Bound states of a network with seven attractive vertices and three leads

The wires are BC, BE, CD, DF, EG, FH, GJ, HI, IL, JK, JM, LN, MN of length 1; AB of length 2. Half-infinite leads start at C, H and I. A continuous ψ has the energy ∫ψ′² + Σαψ(vertex)², with α = −3 at K; α = −2 at A, E, G, L, M and N; α = 0 at B, C, H, I and J; α = 2 at D and F. Count the levels λ = −κ² below the continuum, and bound them.

Bounds on λ and κ are rounded outwards (lower ones down, upper ones up), and for the supersolution κ coth κℓ is rounded down and κ/sinh κℓ up. Percentages and factors come from the printed bounds, and are rounded up.

For given vertex values, named after the vertices, the least energy is approached with ψ linear on the wires and nearly constant on the leads:

−3A²/2 + 5B²/2 + 2C² + 4D² + 4F² + 2H² + 2I² + 3J² − 2K² − AB − 2BC − 2BE − 2CD − 2DF − 2EG − 2FH − 2GJ − 2HI − 2IL − 2JK − 2JM − 2LN − 2MN
= −(3/2)(A + B/3)² − 2(K + J/2)² + (8/3)(B − 3C/8 − 3E/8)² + (13/8)(C − 8D/13 − 3E/13)² + (44/13)(D − 3E/44 − 13F/44)² − (21/44)(E + F/7 + 44G/21)² + (26/7)(F + G/26 − 7H/26)² + (163/78)(G + 3H/163 − 78J/163)² + (282/163)(H − 163I/282 + J/94)² + (401/282)(I + 3J/401 − 282L/401)² + (2423/802)(J + 6L/2423 − 802M/2423)² − (1704/2423)(L − M/284 + 2423N/1704)² − (47/142)(M + 285N/94)² + (1259/282)N².

With five negative squares, there are exactly five negative levels.

Cutting every wire at its midpoint lowers all levels, and forcing ψ = 0 at a vertex's neighbours raises the lowest. Either way, each attractive vertex is left at the centre of a star, whose κ solves one equation.

vertex | cut star | pinned star
A | κ[tanh(κ)] = 2, κ ≤ 2.066 | κ[coth(2κ)] = 2, κ ≥ 1.99
E, G, L, M, N | κ[2 tanh(κ/2)] = 2, κ ≤ 1.544 | unbound: Σ1/ℓ = 2 ≥ 2
K | κ[tanh(κ/2)] = 3, κ ≤ 3.244 | κ[coth(κ)] = 3, κ ≥ 2.98

So −10.6 ≤ λ₁ ≤ −8.88.

For given vertex values, the least energy plus κ²∫ψ² is a quadratic form. Its matrix Q has the diagonal α + κ×(leads) + Σκ coth κℓ and the off-diagonals −κ/sinh κℓ. At κ = 3, (κ coth κℓ, κ/sinh κℓ) is (3.014, 0.300) for ℓ = 1; (3.000, 0.015) for ℓ = 2. Rounded down and applied to (1, 1, 1, 1, 1, 1, 1, 1, 1, 1, 22, 1, 1, 1), Q gives

A: 1.000×1 − 0.015×1 = 0.985
B: 9.028×1 − 0.015×1 − 0.300×(1 + 1) = 8.413
C: 9.028×1 − 0.300×(1 + 1) = 8.428
D: 8.028×1 − 0.300×(1 + 1) = 7.428
E: 4.028×1 − 0.300×(1 + 1) = 3.428
F: 8.028×1 − 0.300×(1 + 1) = 7.428
G: 4.028×1 − 0.300×(1 + 1) = 3.428
H: 9.028×1 − 0.300×(1 + 1) = 8.428
I: 9.028×1 − 0.300×(1 + 1) = 8.428
J: 9.042×1 − 0.300×(1 + 22 + 1) = 1.842
K: 0.014×22 − 0.300×1 = 0.008
L: 4.028×1 − 0.300×(1 + 1) = 3.428
M: 4.028×1 − 0.300×(1 + 1) = 3.428
N: 4.028×1 − 0.300×(1 + 1) = 3.428

Such a positive vector with no negative row (a supersolution) makes Q positive semidefinite, so λ₁ ≥ −9. In general Q has one negative pivot for each level below −κ². Take the pivots from A to N.

At κ = 2.996 they are 0.996, 9.02, 9.01, 8.01, 4.01, 8.01, 4.00, 9.01, 9.01, 9.01, 0.0010, 4.01, 3.91, 3.98, and at 2.995 the negative one is M's −4.7, so −8.9761 ≤ λ₁ ≤ −8.9700.
At κ = 2 they are 0.0013, 2.15, 6.01, 6.10, 2.00, 6.10, 2.00, 6.10, 6.10, 6.07, −0.975, 2.10, 2.10, 1.86, and at 1.999 the negative ones are B's −9.4 and K's −0.98, so −4.0000 ≤ λ₂ ≤ −3.9960.
At κ = 1.372 they are −0.617, 4.56, 4.37, 4.99, 0.996, 5.01, 0.566, 4.38, 4.37, 3.70, −1.59, 0.995, 0.986, 0.0041, and at 1.371 the negative ones are A's −0.62, K's −1.6 and N's −0.00026, so −1.8824 ≤ λ₃ ≤ −1.8796.
At κ = 1.233 they are −0.749, 4.23, 4.01, 4.77, 0.773, 4.79, 0.125, 4.03, 4.00, −0.531, −0.377, 0.770, 5.66, 0.014, and at 1.232 the negative ones are A's −0.75, J's −0.68, K's −0.63 and N's −0.079, so −1.5203 ≤ λ₄ ≤ −1.5178.
At κ = 0.656 they are −1.24, 3.15, 2.66, 3.95, −0.027, 4.08, 32.2, 2.72, 2.62, 3.39, −2.12, −0.053, 0.054, 0.524, and at 0.655 the negative ones are A's −1.2, E's −0.028, K's −2.1, L's −0.054 and N's −0.18, so −0.4304 ≤ λ₅ ≤ −0.4290.

Against those upper bounds, κ² of the deepest cut stars overstates the binding energies by at most 18%, 6.9%, 27%, 58% and a factor of 5.6, and the supersolution, with κ set just above the numerical ground state's, overstates the first by at most 0.34%.